Closed walks for free fermions on the infinite square–octagon lattice

Each site has one fermion mode, and the number of particles is free. Letters name the sites of a cell, subscripts give the cell's coordinates, and H is the sum of h over all translations. Enclose the ground-state energy per cell, e₀, for
  (a) h = (−a₀₀†b₀₀ − b₀₀†c₀₀ − c₀₀†d₀₀ − a₀₀†d₀₀ − 2c₀₀†a₁₀ − 2d₀₀†b₀₁ + h.c.)
  (b) h = (−a₀₀†b₀₀ − b₀₀†c₀₀ − c₀₀†d₀₀ − a₀₀†d₀₀ − 3c₀₀†a₁₀ − 3d₀₀†b₀₁ + h.c.) + a₀₀†a₀₀ + b₀₀†b₀₀ + c₀₀†c₀₀ + d₀₀†d₀₀
  (c) h = (−a₀₀†b₀₀ − b₀₀†c₀₀ − c₀₀†d₀₀ − a₀₀†d₀₀ − c₀₀†a₁₀ − d₀₀†b₀₁ + h.c.)
  (d) h = (−2a₀₀†b₀₀ − 2b₀₀†c₀₀ − 2c₀₀†d₀₀ − 2a₀₀†d₀₀ − c₀₀†a₁₀ − d₀₀†b₀₁ + h.c.)

Bounds, including intermediate ones, are rounded outwards (lower ones down, upper ones up). Percentages come from the rounded numbers as printed.

(a) Let T be the one-particle matrix, with traces per cell. Filling its negative levels gives e₀ = (tr T − S)/2, with S = tr |T|. S is bounded through the traces of powers of T, which are sums over closed walks. Here tr T = 0. Applied to each site's unit vector, T, T² and T³ give the nonzero amplitudes (with × marking repeats)
  site a (and b, c, d, in another order): {−2, −1 ×2}, {2 ×5, 6}, {−16, −12 ×2, −4 ×4, −2 ×4}
Their squared norms add up to tr T² = 4·6 = 24, tr T⁴ = 4·56 = 224 and tr T⁶ = 4·624 = 2496. By Hölder's inequality, √((tr T²)³/tr T⁴) ≤ S ≤ √(n tr T²) for n sites. That is √(24³/224) ≤ S ≤ √(4·24), or 7.8558 ≤ S ≤ 9.7980.

By the rows' sums of absolute values, every level has a size x between 0 and 4. Sum over the levels a polynomial that is nonnegative there, and whose only odd power is x:
  (x − 2)²(4 − x)(x + 8) = −x⁴ + 44x² − 144x + 128, so S ≤ (−224 + 44·24 + 128·4)/144 = 28/3 ≤ 9.3334
  (x² − 5x + 5)²(x² + 10x + 30) = x⁶ − 35x⁴ + 575x² − 1250x + 750, so S ≤ (2496 − 35·224 + 575·24 + 750·4)/1250 = 9.1648
  x(2x − 5)²(4 − x)(36x² + 324x + 845) = −144x⁶ + 4504x⁴ − 56325x² + 84500x, so S ≥ (144·2496 − 4504·224 + 56325·24)/84500 ≥ 8.3115
Finally, e₀ = −S/2.

Hence −4.5824 ≤ e₀ ≤ −4.1557, a gap of 10% of the upper bound's depth below the spectrum's mean (at 0). A grid of wavevectors gives −4.470 (uncertified).

(b) Here tr T = 4. Applied to each site's unit vector, T, T² and T³ give the nonzero amplitudes
  site a (and b, c, d): {−3, −1 ×2, 1}, {−6, −2 ×2, 2, 3 ×4, 12}, {−48, −25 ×2, −9 ×2, −6 ×2, −3 ×4, 6, 9 ×4, 34}
So tr T² = 4·12 = 48, tr T⁴ = 4·228 = 912 and tr T⁶ = 4·5340 = 21360. By Hölder's inequality, √(48³/912) ≤ S ≤ √(4·48), or 11.0119 ≤ S ≤ 13.8565.

Now x ≤ 6:
  (x − 3)²(6 − x)(x + 12) = −x⁴ + 99x² − 486x + 648, so S ≤ (−912 + 99·48 + 648·4)/486 = 1072/81 ≤ 13.2346
  (x² − 8x + 14)²(x² + 16x + 78) = x⁶ − 86x⁴ + 3788x² − 14336x + 15288, so S ≤ (21360 − 86·912 + 3788·48 + 15288·4)/14336 ≤ 12.9677
  x(x − 4)²(6 − x)(7x² + 98x + 400) = −7x⁶ + 524x⁴ − 16192x² + 38400x, so S ≥ (7·21360 − 524·912 + 16192·48)/38400 = 9351/800 ≥ 11.6887
Finally, e₀ = (4 − S)/2.

Hence −4.4839 ≤ e₀ ≤ −3.8443, a gap of 11% of the upper bound's depth below the spectrum's mean (at 2). A grid of wavevectors gives −4.323.

(c) Here tr T = 0. Applied to each site's unit vector, T, T² and T³ give the nonzero amplitudes
  site a (and b, c, d): {−1 ×3}, {1 ×4, 2, 3}, {−6 ×2, −5, −2 ×2, −1 ×6}
So tr T² = 4·3 = 12, tr T⁴ = 4·17 = 68 and tr T⁶ = 4·111 = 444. By Hölder's inequality, √(12³/68) ≤ S ≤ √(4·12), or 5.0410 ≤ S ≤ 6.9283.

Now x ≤ 3:
  (2x − 3)²(3 − x)(x + 6) = −4x⁴ + 99x² − 243x + 162, so S ≤ (−4·68 + 99·12 + 162·4)/243 = 1564/243 ≤ 6.4363
  (2x² − 7x + 5)²(4x² + 28x + 59) = 16x⁶ − 272x⁴ + 2211x² − 3430x + 1475, so S ≤ (16·444 − 272·68 + 2211·12 + 1475·4)/3430 = 2104/343 ≤ 6.1342
  x(x − 2)²(3 − x)(7x² + 49x + 100) = −7x⁶ + 131x⁴ − 1012x² + 1200x, so S ≥ (7·444 − 131·68 + 1012·12)/1200 = 793/150 ≥ 5.2866
Finally, e₀ = −S/2.

Hence −3.0671 ≤ e₀ ≤ −2.6433, a gap of 16% of the upper bound's depth below the spectrum's mean (at 0). A grid of wavevectors gives −2.945.

(d) Here tr T = 0. Applied to each site's unit vector, T, T² and T³ give the nonzero amplitudes
  site a (and b, c, d): {−2 ×2, −1}, {2 ×4, 8, 9}, {−36 ×2, −17, −8 ×2, −4 ×4, −2 ×2}
So tr T² = 4·9 = 36, tr T⁴ = 4·161 = 644 and tr T⁶ = 4·3081 = 12324. By Hölder's inequality, √(36³/644) ≤ S ≤ √(4·36), or 8.5115 ≤ S ≤ 12.

Now x ≤ 5:
  (x − 2)²(5 − x)(x + 9) = −x⁴ + 57x² − 196x + 180, so S ≤ (−644 + 57·36 + 180·4)/196 = 76/7 ≤ 10.8572
  (x² − 6x + 6)²(x² + 12x + 42) = x⁶ − 54x⁴ + 1188x² − 2592x + 1512, so S ≤ (12324 − 54·644 + 1188·36 + 1512·4)/2592 = 2197/216 ≤ 10.1713
  x(x − 4)²(5 − x)(13x² + 169x + 648) = −13x⁶ + 821x⁴ − 22768x² + 51840x, so S ≥ (13·12324 − 821·644 + 22768·36)/51840 = 7049/810 ≥ 8.7024
Finally, e₀ = −S/2.

Hence −5.0857 ≤ e₀ ≤ −4.3512, a gap of 17% of the upper bound's depth below the spectrum's mean (at 0). A grid of wavevectors gives −4.792.